Energy bounds for the spin-½ XX chain with bronze-mean bonds

An infinite chain has spins Sₙ of length ½ (ħ = 1). A bond of type A adds 0.25 (SˣₙSˣₙ₊₁ + SʸₙSʸₙ₊₁) to H, and one of type B adds SˣₙSˣₙ₊₁ + SʸₙSʸₙ₊₁. The letters are those of the infinite word that A → AAAB, B → A generates. Bound the ground-state energy per site, e.

Bounds are rounded outwards (lower ones down, upper ones up). Gaps come from the printed bounds.

The word begins AAABAAABAAABAAAABAAABAAA. The letter counts transform by [[3, 1], [1, 0]], with leading eigenvalue (3 + √13)/2, so A and B have frequencies (1 + √13)/6 and (5 − √13)/6. Counting longer words in the substituted ones gives theirs likewise. Share each term equally among the windows of three spins that hold it. H is the sum of the windows' operators, so e is at least the mean of their lowest levels.

bonds | frequency | operator | lowest level
AA | (−2 + √13)/3 | 0.125 (Sˣ₁Sˣ₂ + Sʸ₁Sʸ₂) + 0.125 (Sˣ₂Sˣ₃ + Sʸ₂Sʸ₃) | −√2/16 ≈ −0.0884
AB | (5 − √13)/6 | 0.125 (Sˣ₁Sˣ₂ + Sʸ₁Sʸ₂) + 0.5 (Sˣ₂Sˣ₃ + Sʸ₂Sʸ₃) | −√17/16 ≈ −0.2577
BA | (5 − √13)/6 | 0.5 (Sˣ₁Sˣ₂ + Sʸ₁Sʸ₂) + 0.125 (Sˣ₂Sˣ₃ + Sʸ₂Sʸ₃) | −√17/16 ≈ −0.2577

So e ≥ −0.1671.

On four spins equal shares give −0.1703. Shares may depend on the word, if they still add up along the chain. These optimized and rounded ones do better:

bonds | frequency | operator | lowest level
AAA | (−3 + √13)/2 | 0.04 (Sˣ₁Sˣ₂ + Sʸ₁Sʸ₂) + 0.16 (Sˣ₂Sˣ₃ + Sʸ₂Sʸ₃) + 0.05 (Sˣ₃Sˣ₄ + Sʸ₃Sʸ₄) | −√337/200 ≈ −0.0918
AAB | (5 − √13)/6 | 0.04 (Sˣ₁Sˣ₂ + Sʸ₁Sʸ₂) + 0.12 (Sˣ₂Sˣ₃ + Sʸ₂Sʸ₃) + 0.28 (Sˣ₃Sˣ₄ + Sʸ₃Sʸ₄) | −√73/50 ≈ −0.1709
ABA | (5 − √13)/6 | 0.08 (Sˣ₁Sˣ₂ + Sʸ₁Sʸ₂) + 0.44 (Sˣ₂Sˣ₃ + Sʸ₂Sʸ₃) + 0.09 (Sˣ₃Sˣ₄ + Sʸ₃Sʸ₄) | −√89/40 ≈ −0.2358
BAA | (5 − √13)/6 | 0.28 (Sˣ₁Sˣ₂ + Sʸ₁Sʸ₂) + 0.12 (Sˣ₂Sˣ₃ + Sʸ₂Sʸ₃) + 0.05 (Sˣ₃Sˣ₄ + Sʸ₃Sʸ₄) | −3√137/200 ≈ −0.1756

So e ≥ −0.1632.

On five spins equal shares give −0.1624. These optimized and rounded ones do better:

bonds | frequency | operator | lowest level
AAAA | (−7 + 2√13)/3 | 0.02 (Sˣ₁Sˣ₂ + Sʸ₁Sʸ₂) + 0.1 (Sˣ₂Sˣ₃ + Sʸ₂Sʸ₃) + 0.12 (Sˣ₃Sˣ₄ + Sʸ₃Sʸ₄) + 0.01 (Sˣ₄Sˣ₅ + Sʸ₄Sʸ₅) | −0.0868
AAAB | (5 − √13)/6 | 0.02 (Sˣ₁Sˣ₂ + Sʸ₁Sʸ₂) + 0.04 (Sˣ₂Sˣ₃ + Sʸ₂Sʸ₃) + 0.02 (Sˣ₃Sˣ₄ + Sʸ₃Sʸ₄) + 0.02 (Sˣ₄Sˣ₅ + Sʸ₄Sʸ₅) | −(1 + √6)/100 ≈ −0.0345
AABA | (5 − √13)/6 | 0.08 (Sˣ₁Sˣ₂ + Sʸ₁Sʸ₂) + 0.12 (Sˣ₂Sˣ₃ + Sʸ₂Sʸ₃) + 0.48 (Sˣ₃Sˣ₄ + Sʸ₃Sʸ₄) + 0.11 (Sˣ₄Sˣ₅ + Sʸ₄Sʸ₅) | −0.2943
ABAA | (5 − √13)/6 | 0.1 (Sˣ₁Sˣ₂ + Sʸ₁Sʸ₂) + 0.48 (Sˣ₂Sˣ₃ + Sʸ₂Sʸ₃) + 0.12 (Sˣ₃Sˣ₄ + Sʸ₃Sʸ₄) + 0.07 (Sˣ₄Sˣ₅ + Sʸ₄Sʸ₅) | −0.2883
BAAA | (5 − √13)/6 | 0.02 (Sˣ₁Sˣ₂ + Sʸ₁Sʸ₂) + 0.06 (Sˣ₃Sˣ₄ + Sʸ₃Sʸ₄) + 0.01 (Sˣ₄Sˣ₅ + Sʸ₄Sʸ₅) | −(2 + √37)/200 ≈ −0.0404

So e ≥ −0.1590.

From above, cut the chain into blocks in symmetrized ground states, so that cut bonds average to zero. For example, open blocks have ground energies −0.125 for A, −0.500 for B, −0.280 for AAA, −0.637 for AAB and −0.559 for ABA. Optimized cuts give e ≤ −0.145 for blocks of up to 2 spins, −0.15089 for 4, −0.1524 for 6, −0.1531 for 8, −0.1535 for 10, −0.1538 for 12 and −0.1540 for 14. With up to six, the main blocks are AABAA (28% of the spins), BAAAB (28%) and AAAB (18%). After 6 substitutions A and B become blocks of 1549 and 469 spins that tile the chain with the frequencies of A and B. On them, matrix-product states of bond dimension 16 have energies of at most −240.34 and −72.40, so the mean energy over the mean length gives e ≤ −0.1550.

In the optimized lower bounds below, each window may pass to the next any operator on their common spins, which can beat the shares printed above. A gap is the distance to −0.1550, as a fraction of |e| ≈ 0.1550.

spins | words | equal shares | gap | optimized | gap | time
3 | 3 | −0.1671 | 7.8% | −0.1671 | 7.8% | 0.07 s
4 | 4 | −0.1703 | 9.9% | −0.1631 | 5.2% | 0.1 s
5 | 5 | −0.1624 | 4.8% | −0.1583 | 2.1% | 0.2 s
6 | 6 | −0.1632 | 5.3% | −0.1574 | 1.5% | 0.7 s
7 | 7 | −0.1605 | 3.5% | −0.1565 | 0.97% | 5 s

Hence −0.1565 ≤ e ≤ −0.1550. The lower bound comes from the optimized windows of seven spins in this table, by a separate certificate that is not printed.